A metal ion with 19 nuclei, in a field

An electron spin 1/2 has H = 400 Sᶻ + Σ A S·I (model values, MHz) with 1 × ⁵⁹Co (I = 7/2, A = 60), 2 × ¹⁹F (I = 1/2, A = 50), 4 × ¹H (I = 1/2, A = 40), 4 × ¹⁹F (I = 1/2, A = 15), 6 × ³¹P (I = 1/2, A = 6) and 2 × ¹H (I = 1/2, A = 5). Bound the lowest energy E at M = Sᶻ + Σ Iᶻ = −8, 0 and 4.

Bounds are rounded outwards (lower ones down, upper ones up), and the pieces' minima and the coefficients in Hψ/ψ are rounded down. Gains and percentages come from the printed bounds.

A star of bonds has no sign problem, so by Perron–Frobenius each group's total spin K is maximal in the lowest state, K = (7/2, 1, 2, 2, 3, 1). Give each a piece A S·K + βSᶻ − μm, with m = Sᶻ + Kᶻ. These sum to H − μM if Σβ = 400 + 5μ, and then E ≥ μM + the sum of their minima. Their lower Breit–Rabi levels are −A/4 − μm − ½√(A²(K+½)² + 2Aβm + β²), or AK/2 ± β/2 − μm in the stretched states m = ±(K+½). With μ = 0, β = (130, 113, 96, 36, 14, 11) gives E ≥ −189.141 − 90.031 − 97.659 − 36.622 − 17.756 − 8.870 = −440.079 at every M.

Barta's bound is E ≥ min Hψ/ψ for any ψ > 0, with the off-diagonal elements made negative. View a group as 2K qubits with n up, and take ψ = Π zⁿ. To the diagonal energy, flip-flops add −Σ|A|z(2K − n)/2 with the electron up, and −Σ|A|n/(2z) with it down.

M = −8. The basis state Sᶻ = −1/2, Kᶻ = (3/2, −1, −2, −2, −3, −1) gives E ≤ −(400 + 60×3/2 − 50×1 − 40×2 − 15×2 − 6×3 − 5×1)/2 = −153.5. With μ = −19 the minima are:
  A = 60, β = 145, at m = −1: −15 − 19 − ½√(240² − 17400 + 145²) ≥ −157.719
  A = 50, β = 51, at m = −1/2: −12.5 − 9.5 − ½√(75² − 2550 + 51²) ≥ −59.670
  A = 40, β = 89, at m = −3/2: −10 − 28.5 − ½√(100² − 10680 + 89²) ≥ −81.048
  A = 15, β = 31, at m = −5/2 (stretched): 15 − 15.5 − 47.5 ≥ −48.000
  A = 6, β = 2, at m = −5/2: −1.5 − 47.5 − ½√(21² − 60 + 2²) ≥ −58.811
  A = 5, β = −13, at m = −3/2 (stretched): 2.5 + 6.5 − 28.5 ≥ −19.500
So E ≥ −157.719 − 59.670 − 81.048 − 48.000 − 58.811 − 19.500 + 152 = −272.748. With z = (1.07, 0.754, 0.524, 0.148, 0.0544, 0.265), Hψ/ψ is at least:
  electron up, Σn = 4: −307.565 + 62.1n₁ + 43.85n₂ + 30.48n₃ + 8.61n₄ + 3.163n₅ + 3.162n₆, least at (0, 0, 0, 0, 2, 2): −294.915
  electron down, Σn = 5: −3.5 − 58.038n₁ − 58.157n₂ − 58.168n₃ − 58.176n₄ − 58.148n₅ − 11.934n₆, least at (0, 0, 1, 4, 0, 0): −294.372
So E ≥ −294.915 by Barta. Diagonalizing 322 states certifies [−231.796, −231.795], with ⟨Kᶻ⟩ ≈ (−0.42, −0.32, −1.09, −1.90, −2.98, −1.00).

M = 0. The basis state Sᶻ = −1/2, Kᶻ = (7/2, 1, 2, −2, −3, −1) gives E ≤ −(400 + 60×7/2 + 50×1 + 40×2 − 15×2 − 6×3 − 5×1)/2 = −343.5. With μ = −10.7 the minima are:
  A = 60, β = 116, at m = 3: −15 + 32.1 − ½√(240² + 41760 + 116²) ≥ −150.841
  A = 50, β = 74, at m = 1/2: −12.5 + 5.35 − ½√(75² + 3700 + 74²) ≥ −67.980
  A = 40, β = 81, at m = 1/2: −10 + 5.35 − ½√(100² + 3240 + 81²) ≥ −75.009
  A = 15, β = 65, at m = −3/2: −3.75 − 16.05 − ½√(37.5² − 2925 + 65²) ≥ −45.811
  A = 6, β = 14.5, at m = −7/2 (stretched): 9 − 7.25 − 37.45 ≥ −35.700
  A = 5, β = −4, at m = −3/2 (stretched): 2.5 + 2 − 16.05 ≥ −11.550
So E ≥ −150.841 − 67.980 − 75.009 − 45.811 − 35.700 − 11.550 = −386.891. With z = (1.7, 1.7, 1.7, 1, 1, 1), Hψ/ψ is at least:
  electron up, Σn = 12: −627.5 + 81n₁ + 67.5n₂ + 54n₃ + 15n₄ + 6n₅ + 5n₆, least at (0, 0, 0, 4, 6, 2): −521.5
  electron down, Σn = 13: −3.5 − 47.648n₁ − 39.706n₂ − 31.765n₃ − 15n₄ − 6n₅ − 5n₆, least at (7, 2, 4, 0, 0, 0): −543.508
So E ≥ −543.508 by Barta. Diagonalizing 2506 states certifies [−357.942, −357.941], with ⟨Kᶻ⟩ ≈ (3.42, 0.97, 1.94, −1.87, −2.99, −1.00).

M = 4. The basis state Sᶻ = −1/2, Kᶻ = (7/2, 1, 2, 2, −3, −1) gives E ≤ −(400 + 60×7/2 + 50×1 + 40×2 + 15×2 − 6×3 − 5×1)/2 = −373.5. With μ = −5 the minima are:
  A = 60, β = 101, at m = 3: −15 + 15 − ½√(240² + 36360 + 101²) ≥ −161.370
  A = 50, β = 100, at m = 1/2: −12.5 + 2.5 − ½√(75² + 5000 + 100²) ≥ −81.808
  A = 40, β = 82, at m = 3/2: −10 + 7.5 − ½√(100² + 9840 + 82²) ≥ −83.993
  A = 15, β = 47, at m = 1/2: −3.75 + 2.5 − ½√(37.5² + 705 + 47²) ≥ −34.115
  A = 6, β = 40, at m = −7/2 (stretched): 9 − 20 − 17.5 ≥ −28.500
  A = 5, β = 5, at m = −3/2 (stretched): 2.5 − 2.5 − 7.5 ≥ −7.500
So E ≥ −161.370 − 81.808 − 83.993 − 34.115 − 28.500 − 7.500 − 20 = −417.286. With z = (2.3, 3, 4, 12, 1, 1), Hψ/ψ is at least:
  electron up, Σn = 16: −1332.5 + 99n₁ + 100n₂ + 100n₃ + 97.5n₄ + 6n₅ + 5n₆, least at (4, 0, 0, 4, 6, 2): −500.5
  electron down, Σn = 17: −3.5 − 43.044n₁ − 33.334n₂ − 25n₃ − 8.125n₄ − 6n₅ − 5n₆, least at (7, 2, 4, 4, 0, 0): −503.976
So E ≥ −503.976 by Barta. Diagonalizing 1568 states certifies [−386.4130, −386.4129], with ⟨Kᶻ⟩ ≈ (3.48, 1.00, 1.99, 1.99, −2.98, −1.00).

Each bound's distance from the upper end of E's enclosure, relative to that end's gain below the basis state. The last two bounds optimize a log ψ that is quadratic in the n's:
M | gain | pieces | Barta | quadratic, lower | quadratic, upper
−8 | 78.295 | 52% | 81% | −232.06 (0.34%) | −231.794 (<0.01%)
0 | 14.441 | 200% | 1285% | −364.52 (46%) | −357.913 (0.19%)
4 | 12.9129 | 239% | 910% | −392.59 (48%) | −386.4114 (0.012%)